Weighted Anderson clusters for a spin-(½, 5/2, ½) Heisenberg strip with three sites, one square and one pendant spin per cell

Each cell n ∈ ℤ has spins aₙ, bₙ and cₙ of lengths ½, 5/2 and ½ (ħ = 1), and

H = Σₙ [aₙ·bₙ + 2 (aₙ·cₙ + cₙ·aₙ₊₂) + aₙ·aₙ₊₁].

Bound the ground-state energy per cell, e, by sharing each coupling among its copies in a finite cluster, equally and then optimally.

Gaps and percentage ranges come from the printed, rounded bounds, and the ranges are rounded outwards (lower ends down, upper ends up).

If the translates of K add up to H, then e is at least K's lowest level. All bounds are verified and rounded outwards. On the consecutive sites c₁, a₂, b₂, c₂, a₃ (written c₁…a₃), equal shares give

K = a₂·b₂ + 2 (a₂·c₂ + c₁·a₃) + a₂·a₃.

The sectors of K begin at −0.5 for total spin ½ (1 multiplet), −2.815 for 3/2 (4), −3.957 for 5/2 (6), −2.160 for 7/2 (4) and 2.5 for 9/2 (1). So e ≥ −3.957.

On c₁…c₃, equal shares give

K = (1/2) (a₂·b₂ + a₃·b₃) + a₂·c₂ + a₃·c₃ + 2 c₁·a₃ + a₂·a₃.

The lowest sectors of K begin at −3.3773 for total spin ½ (20 multiplets), −3.359 for 3/2 (30), −3.329 for 5/2 (32) and −3.284 for 7/2 (31). So e ≥ −3.378.

The lowest multiplet has ⟨a₂·b₂⟩ = −1.48 and ⟨a₃·b₃⟩ = −1.17; ⟨a₂·c₂⟩ = −0.44 and ⟨a₃·c₃⟩ = −0.31. To first order, moving part of a positive coupling to a copy with a higher mean raises the level. Optimizing and rounding gives

K = a₃·b₃ + 2 a₃·c₃ + 2 c₁·a₃ + a₂·a₃.

The lowest sectors of K begin at −3.2122 for total spin ½, −3.2122 for 3/2, −3.2122 for 5/2, −3.2122 for 7/2, −3.2122 for 9/2, −3.2122 for 11/2 and −3.2122 for 13/2. So e ≥ −3.213. These shares leave b₂ and c₂ out altogether. This cluster's −3.210 in the table below uses the shares before rounding.

Matrix-product states of bond dimension χ give e ≤ −2.930 (χ = 2), −3.084 (χ = 4), −3.089 (χ = 8), −3.092 (χ = 16), −3.093 (χ = 32) and −3.094 (χ = 48). For 9 of the 13 clusters tried, picked by their results, the table has the lower bound with equal shares, that level's total spin, and the bound with optimized shares. A gap is the distance to −3.094 as a fraction of |e| ≈ 3.094.

cluster | spins | states | equal shares | total spin | gap | optimized | gap | time
c₁…a₃ | 5 | 96 | −3.957 | 5/2 | 28% | −3.957 | 28% | 0.01 s
c₁…b₃ | 6 | 576 | −3.681 | 0 | 19% | −3.681 | 19% | 0.01 s
a₁…a₃ | 7 | 1152 | −3.791 | ½ | 23% | −3.684 | 19% | 0.07 s
c₁…c₃ | 7 | 1152 | −3.378 | ½ | 9.2% | −3.210 | 3.7% | 0.06 s
b₁…b₃ | 7 | 3456 | −3.681 | 5/2 | 19% | −3.681 | 19% | 0.02 s
c₁…a₄ | 8 | 2304 | −3.399 | 1 | 9.9% | −3.186 | 3.0% | 0.2 s
c₁…b₄ | 9 | 13824 | −3.301 | 3/2 | 6.7% | −3.186 | 3.0% | 1 s
a₁…a₄ | 10 | 27648 | −3.441 | 3 | 11% | −3.170 | 2.5% | 6 s
c₁…c₄ | 10 | 27648 | −3.228 | 2 | 4.3% | −3.175 | 2.6% | 1 s

So −3.170 ≤ e ≤ −3.094. The lower bound comes from the row a₁…a₄, by a separate certificate that is not printed. Optimized, c₁…c₃ already beats the −3.228 of ten spins with equal shares. The cluster a₁…a₃, which cuts c₋₁·a₁, c₀·a₂, a₀·a₁ on the left and a₃·b₃, a₃·c₃, c₂·a₄, a₃·a₄ on the right, leaves an optimized gap of 0.590, which is 5.1 times the 0.116 of c₁…c₃, which cuts a₁·c₁, c₀·a₂, a₁·a₂ on the left and c₂·a₄, c₃·a₅, a₃·a₄ on the right. On c₁…a₄ optimizing gains 0.213. With the rest kept equal, reweighting aₙ·bₙ and aₙ·aₙ₊₁ alone recovers 16% of the unrounded gain; aₙ·cₙ and cₙ·aₙ₊₂ alone, 40% (separate gains need not add up).

On a₁…a₄, the rounded shares below, listed from left to right, prove e ≥ −3.171. This cluster's −3.170 in the table above uses the shares before rounding. At the optimum, some state of the lowest level gives all copies of a term one mean. The means are uncertified.

term | copies' means at equal shares | new shares | common mean at the optimum | trial state
aₙ·bₙ | −1.58, −1.64, −1.33 | 0.04, 0, 0.96 | −1.412 | −1.456
aₙ·cₙ | −0.36, −0.21, −0.37 | 0.28, 0.05, 1.67 | −0.371 | −0.356
cₙ·aₙ₊₂ | −0.42, −0.68 | 1.94, 0.06 | −0.392 | −0.356
aₙ·aₙ₊₁ | −0.23, −0.22, −0.13 | −0.01, 0.5, 0.51 | −0.231 | −0.216

The classical energy is −2.5, so fluctuations deepen it by 23.7 to 26.8%. Linear spin-wave theory gives −3.0661, above [−3.170, −3.094].

With coupling J on aₙ·bₙ and aₙ·aₙ₊₁, the cluster c₁…c₃ has these rounded best shares. The upper bounds use χ ≤ 16.

J | equal-share bound | shares of aₙ·bₙ | aₙ·cₙ | e ≥ | e ≤
0.25 | −2.468 | 0, 0.25 | 0, 2 | −2.184 | −1.984
0.5 | −2.693 | 0, 0.5 | 0, 2 | −2.467 | −2.309
1.5 | −4.210 | 0, 1.5 | 0, 2 | −4.07901 | −3.957
2 | −5.107 | 0, 2 | 0, 2 | −5.00001 | −4.859